A ferromagnet with one antiferromagnetic bond on a graph of five sites and eight bonds

For spins ½, Dᵢⱼ = 1/4 − Sᵢ·Sⱼ projects a pair on its singlet. Up to which K is the polarized state, of energy 0, a ground state?
  (a) H = D₁₂ + D₁₃ + D₂₃ + D₂₄ + D₂₅ + D₃₅ + D₄₅ − K·D₃₄
  (b) H = 3D₁₂ + 3D₂₃ + 3D₂₄ + 3D₂₅ + 3D₃₄ + 3D₃₅ + D₄₅ − K·D₁₃
  (c) H = 4D₁₂ + D₂₃ + D₂₄ + D₂₅ + D₃₄ + D₃₅ + D₄₅ − K·D₁₃
  (d) H = D₁₂ + D₁₃ + 3D₂₃ + D₂₄ + D₂₅ + D₃₅ + 3D₄₅ − K·D₃₄

Bounds are rounded outwards (lower ones down, upper ones up).

(a) By the octopus inequality of Caputo, Liggett and Richthammer, a star of positive couplings obeys Σᵢ JᵢDₖᵢ ≥ Σ JᵢJⱼDᵢⱼ/ΣJ, summed over the pairs of its ends, just as a star of conductances equals a mesh. Remove sites 1, 2 and 5 in turn:
  D₁₂ + D₁₃ ≥ (1/2)D₂₃, making (3/2)D₂₃
  (3/2)D₂₃ + D₂₄ + D₂₅ ≥ (3/7)D₃₄ + (3/7)D₃₅ + (2/7)D₄₅, making (10/7)D₃₅ and (9/7)D₄₅
  (10/7)D₃₅ + (9/7)D₄₅ ≥ (90/133)D₃₄, making (21/19)D₃₄
So H ≥ (21/19 − K)D₃₄, whatever the number of flipped spins.

One flipped spin with amplitudes cᵢ has 2⟨ψ|Dᵢⱼ|ψ⟩ = (cᵢ − cⱼ)². Take the network's voltages, in reverse order: c₃ = 19, c₄ = 0,
  c₅ = (10c₃ + 9c₄)/19 = 10
  c₂ = (3c₃ + 2c₄ + 2c₅)/7 = 11
  c₁ = (c₂ + c₃)/2 = 15
Then 2⟨ψ|H|ψ⟩ = 4² + 4² + 8² + 11² + 1² + 9² + 10² − 19²K = 399 − 361K. The threshold is exactly K = 21/19 ≈ 1.1053.

Subtracting the mean of c leaves this unchanged, and makes the squared norm 807 − 55²/5 = 202. At K = 2, then, the ground-state energy is at least 21/19 − 2 = −17/19 ≥ −0.8948 and at most (399 − 722)/(2·202) = −323/404 ≤ −0.7995. Numerically (uncertified) it is −0.836.

(b) Remove sites 4, 5 and 2 in turn:
  3D₂₄ + 3D₃₄ + D₄₅ ≥ (9/7)D₂₃ + (3/7)D₂₅ + (3/7)D₃₅, making (30/7)D₂₃, (24/7)D₂₅ and (24/7)D₃₅
  (24/7)D₂₅ + (24/7)D₃₅ ≥ (12/7)D₂₃, making 6D₂₃
  3D₁₂ + 6D₂₃ ≥ 2D₁₃
So H ≥ (2 − K)D₁₃.

The voltages are c₁ = 6, c₃ = 0,
  c₂ = (c₁ + 2c₃)/3 = 2
  c₅ = (c₂ + c₃)/2 = 1
  c₄ = (3c₂ + 3c₃ + c₅)/7 = 1
Then 2⟨ψ|H|ψ⟩ = 3·4² + 3·2² + 3·1² + 3·1² + 3·1² + 3·1² − 6²K = 72 − 36K. The threshold is exactly K = 2.

The squared norm becomes 42 − 10²/5 = 22. At K = 3, then, the ground-state energy is at least 2 − 3 = −1 and at most (72 − 108)/(2·22) = −9/11 ≤ −0.8181. Numerically it is −0.842.

(c) Remove sites 4, 5 and 2 in turn:
  D₂₄ + D₃₄ + D₄₅ ≥ (1/3)D₂₃ + (1/3)D₂₅ + (1/3)D₃₅, making (4/3)D₂₃, (4/3)D₂₅ and (4/3)D₃₅
  (4/3)D₂₅ + (4/3)D₃₅ ≥ (2/3)D₂₃, making 2D₂₃
  4D₁₂ + 2D₂₃ ≥ (4/3)D₁₃
So H ≥ (4/3 − K)D₁₃.

The voltages are c₁ = 3, c₃ = 0,
  c₂ = (2c₁ + c₃)/3 = 2
  c₅ = (c₂ + c₃)/2 = 1
  c₄ = (c₂ + c₃ + c₅)/3 = 1
Then 2⟨ψ|H|ψ⟩ = 4·1² + 2² + 1² + 1² + 1² + 1² − 3²K = 12 − 9K. The threshold is exactly K = 4/3 ≈ 1.3333.

The squared norm becomes 15 − 7²/5 = 26/5. At K = 2, then, the ground-state energy is at least 4/3 − 2 = −2/3 ≥ −0.6667 and at most (12 − 18)/(2·(26/5)) = −15/26 ≤ −0.5769. Numerically it is −0.594.

(d) Remove sites 1, 2 and 5 in turn:
  D₁₂ + D₁₃ ≥ (1/2)D₂₃, making (7/2)D₂₃
  (7/2)D₂₃ + D₂₄ + D₂₅ ≥ (7/11)D₃₄ + (7/11)D₃₅ + (2/11)D₄₅, making (18/11)D₃₅ and (35/11)D₄₅
  (18/11)D₃₅ + (35/11)D₄₅ ≥ (630/583)D₃₄, making (91/53)D₃₄
So H ≥ (91/53 − K)D₃₄.

The voltages are c₃ = 53, c₄ = 0,
  c₅ = (18c₃ + 35c₄)/53 = 18
  c₂ = (7c₃ + 2c₄ + 2c₅)/11 = 37
  c₁ = (c₂ + c₃)/2 = 45
Then 2⟨ψ|H|ψ⟩ = 8² + 8² + 3·16² + 37² + 19² + 35² + 3·18² − 53²K = 4823 − 2809K. The threshold is exactly K = 91/53 ≈ 1.7170.

The squared norm becomes 6527 − 153²/5 = 9226/5. At K = 2, then, the ground-state energy is at least 91/53 − 2 = −15/53 ≥ −0.2831 and at most (4823 − 5618)/(2·(9226/5)) ≤ −0.2154. Numerically it is −0.223.